The 2pπ level of LiHe⁴⁺ at R = 5 bohr

An electron in ℝ³ has H = −½Δ − 3/r_A − 2/r_B in atomic units, with A and B fixed 5 apart. In ξ = (r_A+r_B)/5 and η = (r_B−r_A)/5, 2pπ has axial angular momentum m = 1, no node in ξ and no node in η. We enclose the 2pπ eigenvalue E.

Bounds are rounded outwards (lower ones down, upper ones up). Gaps and percentages come from the printed numbers, unless stated otherwise.

At R = 0 the level is the 2p state of charge 5, at −25/8. At large R, 2pπ becomes A's n = 2 parabolic state with n₁ = 0, n₂ = 0, at −9/8. The multipole series −9/8 − 2/R + 4/(3R³) estimates −1.5143, without proof.

With E = −(2/25)p², 2r_Ar_B(H−E) splits into
X = −∂(ξ²−1)∂ + 1/(ξ²−1) + p²(ξ²−1) − 25ξ on ξ > 1 and Y = −∂(1−η²)∂ + 1/(1−η²) + p²(1−η²) − 5η on |η| < 1.
Let α be X's lowest eigenvalue, and β Y's lowest. Both grow with p, and they cancel at the p of 2pπ. So any p and λ with α ≥ λ ≥ −β prove E ≥ −(2/25)p², and the reverse inequalities prove the reverse.

For a lower bound take p = 4.38 and λ = −11.4, and put ν = 25/2p = 625/219 and x = 8.76(ξ−1). Expand in Laguerre functions, f = √x e^(−x/2) Σ cₖLₖ⁽¹⁾(x), whose squared norms go as the binomials C(k+1,1). X is the diagonal 17.52(k+1) − ν(ν−1) − 25, plus D†D with D = x d/dx + x/2 − 406/219, minus 4.38/(x+17.52). D†D is a sum of squares that link neighbouring k. The last term is −1/4 plus more squares, since f²x/(x+17.52) is the minimum of (f−d)² + xd²/17.52 over a second series d with coefficients dₖ. Dropping the squares that reach k ≥ 2 can only lower X + 11.4. It leaves a diagonal tail ≥ 33.4 and this form, exact in the proof and rounded here:
−1.621c₀² + 31.80c₁² + (1.354c₀ + 2c₁)² + 0.25(c₀ − d₀)² + 0.5(c₁ − d₁)² + 0.02854(d₀ − d₁)².
Gaussian elimination, here and below on the exact form, gives the pivots 0.279 (d₀), 0.238 (c₀), 0.523 (d₁), 5.39 (c₁). Each negative one counts an eigenvalue under λ, and with no negative pivot, α ≥ −11.4.

On series Σ (2l+1)uₗPₗ⁽¹⁾(η) of associated Legendre functions, Y − 11.4 has the form Σ C(l+1,2)[(2l+1)(l²+l−16.4)uₗ² + 5(l+2)(uₗ−uₗ₊₁)² + 19.1844(l+2)(l+3)(uₗ−uₗ₊₂)²/(2l+3)]. Dropping the squares that reach l ≥ 7 leaves a tail ≥ 39.6 and this symmetric 6×6 band matrix:
l | diagonal | to l+1 | to l+2 | pivot
1 | 17.84 | −15 | −46.04 | 17.8
2 | 83.44 | −60 | −164.4 | 70.8
3 | 454.9 | −150 | −383.7 | 199
4 | 1671 | −300 | −732.5 | 565
5 | 3453 | −525 | – | 824
6 | 8246 | – | – | 3082
With no negative pivot, β ≥ 11.4 and E ≥ −(2/25)(4.38)² ≥ −1.535.

For an upper bound keep every square, but set the coefficients with k ≥ 2 or l ≥ 7 to zero, which can only raise α and β. At p = 4.35, λ = −11.5 and ν = 250/87, X + 11.5 gives
−1.734c₀² + 31.33c₁² + (1.374c₀ + 2c₁)² + 2(0.3736c₁)² + 0.25(c₀ − d₀)² + 0.5(c₁ − d₁)² + 0.02874(d₀ − d₁)² + 0.08621d₁²,
which is about −2.4 at (d₀, c₀, d₁, c₁) = (9, 11, 0, −1), so α < −11.5. Y − 11.5 gives Σ C(l+1,2)[(2l+1)(l²+l−16.5)uₗ² + 5(l+2)(uₗ−uₗ₊₁)² + 18.9225(l+2)(l+3)(uₗ−uₗ₊₂)²/(2l+3)], which is about −2235 at (u₁, u₂, u₃, u₄, u₅, u₆) = (100, 50, 21, 8, 2, 1). So β < 11.5 and E < −1.513.

Keeping N Laguerre and L Legendre terms, and tuning p, gives these bounds on E. The spreads are the distances between the two bounds on α, and on β, at the true p.
N | L | α spread | β spread | lower | upper | gap/(−E) | time
0 | 0 | – | – | −4.34 | none | – | 7 ms
2 | 2 | 0.002 | 15 | −3.63 | −1.32 | 152% | 8 ms
2 | 4 | 0.002 | 4 | −1.97 | −1.49 | 32% | 8 ms
2 | 6 | 0.002 | 0.1 | −1.5287 | −1.5198 | 0.59% | 7 ms
2 | 8 | 0.002 | 0.0009 | −1.52046 | −1.52027 | 0.012% | 8 ms
3 | 10 | 2×10⁻⁶ | 3×10⁻⁶ | −1.52029289 | −1.52029249 | 2.6×10⁻⁵% | 7 ms
4 | 12 | 2×10⁻⁸ | 4×10⁻⁹ | −1.5202925310 | −1.5202925291 | 1.2×10⁻⁷% | 8 ms
The first row, with no squares, solves 4p + 12.5/p − 156.25/p² = 28.25. With long cuts but one whole group of squares omitted, the bound is −3.37 without p²(1−η²) (122% too low), −1.65 without 5(1−η) (8.5% too low), −1.64 without D†D (7.9% too low) and −1.5224 without the differences of the dₖ (0.14% too low). The estimate −1.5143 was 0.39% too high.

Uncertified, the eigenfunctions of X and Y for 2pπ have ⟨ξ⟩ = 1.267, ⟨ξ²⟩ = 1.639, ⟨η⟩ = 0.730 and ⟨η²⟩ = 0.572. So ⟨1/r_A⟩ = (2/5)(1.267 + 0.730)/(1.639 − 0.572) = 0.749, ⟨1/r_B⟩ = (2/5)(1.267 − 0.730)/(1.639 − 0.572) = 0.201. Their unrounded values give ⟨−½Δ⟩ = 1.13 and, by the virial theorem, dE/dR = 0.078.

Changing B's charge at R = 5, cuts that reach a gap of 0.01% before rounding give:
Z_B | p | N | L | E
0 | 3.8 | 2 | 8 | [−1.1251, −1.1249]
0.5 | 3.9 | 2 | 8 | [−1.2228, −1.2226]
1 | 4.1 | 2 | 8 | [−1.3212, −1.3210]
1.5 | 4.2 | 2 | 8 | [−1.4203, −1.4201]
2 | 4.4 | 3 | 8 | [−1.5204, −1.5202]
2.5 | 4.5 | 3 | 8 | [−1.6219, −1.6218]
3 | 4.7 | 3 | 4 | [−1.7421, −1.7419]
The lowest m = 1 level is concave in Z_B, with slope −⟨1/r_B⟩, so the chords beside 2 prove 0.199 ≤ ⟨1/r_B⟩ ≤ 0.204.